The dipole moment μ_z of PbSe from energy bounds alone

PbSe has a bond of 2.43 Å, with z pointing from Pb to Se. Ĥ is the Coulomb Hamiltonian of 10 electrons (46 more are frozen) in 8 orbitals: 10σ² 11σ² 12σ² 6π⁴ of Hartree–Fock (RHF) in def2-TZVP (whose core potential replaces a further 60 electrons, not counted in the labels), and the span of their 3 most occupied MP2 natural virtuals. Its rounded integrals define a finite-basis problem, not the continuum one. Energies are in mEh, with totals counted from E(RHF) = −2591.734 Eh. The Fock levels are 10σ −831, 11σ −586, 12σ −334, 6π −317, 7π 103 and 13σ 262. Percentages are uncertified weights of vectors in excitations i → a of the RHF determinant (only the largest are listed).

ψ is the lowest of 328 ¹A₁ states (in C₂v), and A is the dipole moment μ_z, Σqz over all charges q, about the centre of nuclear charge (in D). Operators are projected on these states. Enclose ⟨A⟩ in ψ from the concavity of the lowest energy of Ĥ + λA, using a sharp floor under the second level and these trial states, found anew at each λ in fixed orbitals: Ritz vectors in the Hartree–Fock determinant's Krylov spaces. Bounds are rounded outwards. Widths are taken from the printed bounds; other table entries, intermediate steps and diagnostics use unrounded values.

As exceptions, the worked example's bounds on ⟨A⟩, its δ, each λ* and ratios quoted in the text come from the printed numbers. The Ritz bound U is rounded up, and Temple's L down.

Shell by shell, RHF gives 35.136 (frozen electrons) − 2×5.964 (10σ) + 2×0.564 (11σ) − 2×2.347 (12σ) − 4×6.164 (6π) ≈ −5.01. A's spectrum lies between A₋ = −33.2 and A₊ = 42.3. With ψ as a trial state, the lowest ¹A₁ level of Ĥ + λ(A + 5) obeys E₀(λ) ≤ E₀(0) + λ(⟨A⟩ + 5). So ⟨A⟩ is enclosed by a Ritz bound U ≥ E₀(0) and Temple's L = E − σ²/(β − E) ≤ E₀(±λ), where E and σ are a trial state's mean energy and spread. β is the second level (at λ = 0, 93% 6π → 7π) rounded down, and is proved by an untimed Cholesky factorization after lifting the lowest state. λ is in mEh per D.

Krylov 4 (4 functions) has U = −62.73. At λ = 5, L = −63.068 − 30.482²/(135 + 63.068) ≈ −67.76, so ⟨A⟩ ≥ −5 + (−67.76 + 62.73)/5 ≈ −6.1. At λ = −5, L = −70.574 − 34.538²/(111 + 70.574) ≈ −77.15, so ⟨A⟩ ≤ −5 + (−62.73 + 77.15)/5 ≈ −2.1.
λ | E | σ | β | L | ⟨A⟩
−20 | −143.47 | 58.2 | 17 | −164.56 | ≤ 0.1
−10 | −86.74 | 40.2 | 87 | −96.06 | ≤ −1.6
−5 | −70.57 | 34.5 | 111 | −77.15 | ≤ −2.1
−2 | −64.88 | 31.4 | 121 | −70.20 | ≤ −1.2
−1 | −63.64 | 30.6 | 124 | −68.65 | ≤ 1.0
0 | −62.74 | 30.0 | 127 | −67.48 | –
1 | −62.16 | 29.6 | 129 | −66.74 | ≥ −9.1
2 | −61.90 | 29.4 | 131 | −66.38 | ≥ −6.9
5 | −63.07 | 30.5 | 135 | −67.76 | ≥ −6.1
10 | −71.36 | 37.8 | 136 | −78.25 | ≥ −6.6
20 | −111.29 | 66.7 | 116 | −130.87 | ≥ −8.5

Summed over excited states, the uncertified curvature −E₀″(0) is χ = 2×1.66²/258 (63% 6π → 7π) + 2×3.91²/468 (54% 6π² → 7π²) + 2×6.74²/476 (37% 12σ → 13σ) + 2×3.50²/485 (58% 12σ 6π → 7π 13σ) + … ≈ 0.338. If the uncertainty δ = U − L(0) = 4.75 and χ stayed constant, ±λ would give a width of 2δ/λ + χλ, which is least, 3.6, at λ* = √(9.50/0.338) ≈ 5.3. Of the actual 4.0, rounding aside, about 45% comes from the errors of L, 43% from curvature and the rest from the error of U. Upper bounds E cannot replace L: doing so at λ = ±0.2 would claim [−4.290, −4.225], and miss the true −4.200.

For each trial space, trying round λ in a range set by λ*, the excitation gap and A's spread, and with the width in units of 0.812, the distance from RHF's −5.012 to the uncertified true −4.200:
trial | dimension | ms each | δ | λ* | best λ tried | lower | upper | width
RHF | 1 | <0.1 | 470 | 53 | 20, −10 | A₋ | A₊ | 93
Krylov 2 | 2 | 0.2 | 66 | 20 | ±10 | −15 | 7 | 27
Krylov 4 | 4 | 0.4 | 4.8 | 5.3 | ±5 | −6.1 | −2.1 | 4.9
Krylov 6 | 6 | 0.6 | 0.81 | 2.2 | ±2 | −5.0 | −3.4 | 2.0
Krylov 8 | 8 | 0.7 | 0.13 | 0.88 | ±1 | −4.51 | −3.89 | 0.76
Krylov 12 | 12 | 1 | 0.0014 | 0.091 | ±0.1 | −4.232 | −4.168 | 0.079

From Krylov 4 to Krylov 12, δ shrinks 3400-fold and the width 62-fold. The RHF value, −5.0117, is first excluded by Krylov 6, and Krylov 12 proves that correlation in this space raises ⟨A⟩ by 0.779 to 0.844 D. ⟨A⟩ is negative, as Krylov 4 is the first to prove, so that the Se end is the negative one. Of the uncertified shift, 0.812, changes of occupation (chiefly 11σ −0.011, 12σ −0.036, 6π −0.103, 7π +0.114 and 13σ +0.040) supply 0.493. The other 0.319 is off-diagonal, A_pq times the density matrix, with its largest terms from 6π–7π (4×4.10×0.0409 ≈ 0.67) and 12σ–13σ (2×5.70×(−0.0362) ≈ −0.41).

Varying Pb–Se, with new orbitals but λ kept near its best value above, Krylov 12 gives:
Pb–Se | RHF value | β − U | δ | λ | lower | upper
2.10 Å | −2.8 | 249 | 0.00018 | ±0.05 | −2.351 | −2.329
2.43 Å | −5.01 | 191 | 0.0014 | ±0.1 | −4.232 | −4.168
2.80 Å | −7.24 | 140 | 0.014 | ±0.2 | −6.08 | −5.85
3.30 Å | −8.66 | 140 | 0.055 | ±0.5 | −8.84 | −8.32
3.90 Å | −6.78 | 111 | 0.15 | ±0.5 | −10.3 | −9.1

So ⟨A⟩ falls at each step from 2.10 Å to 3.90 Å.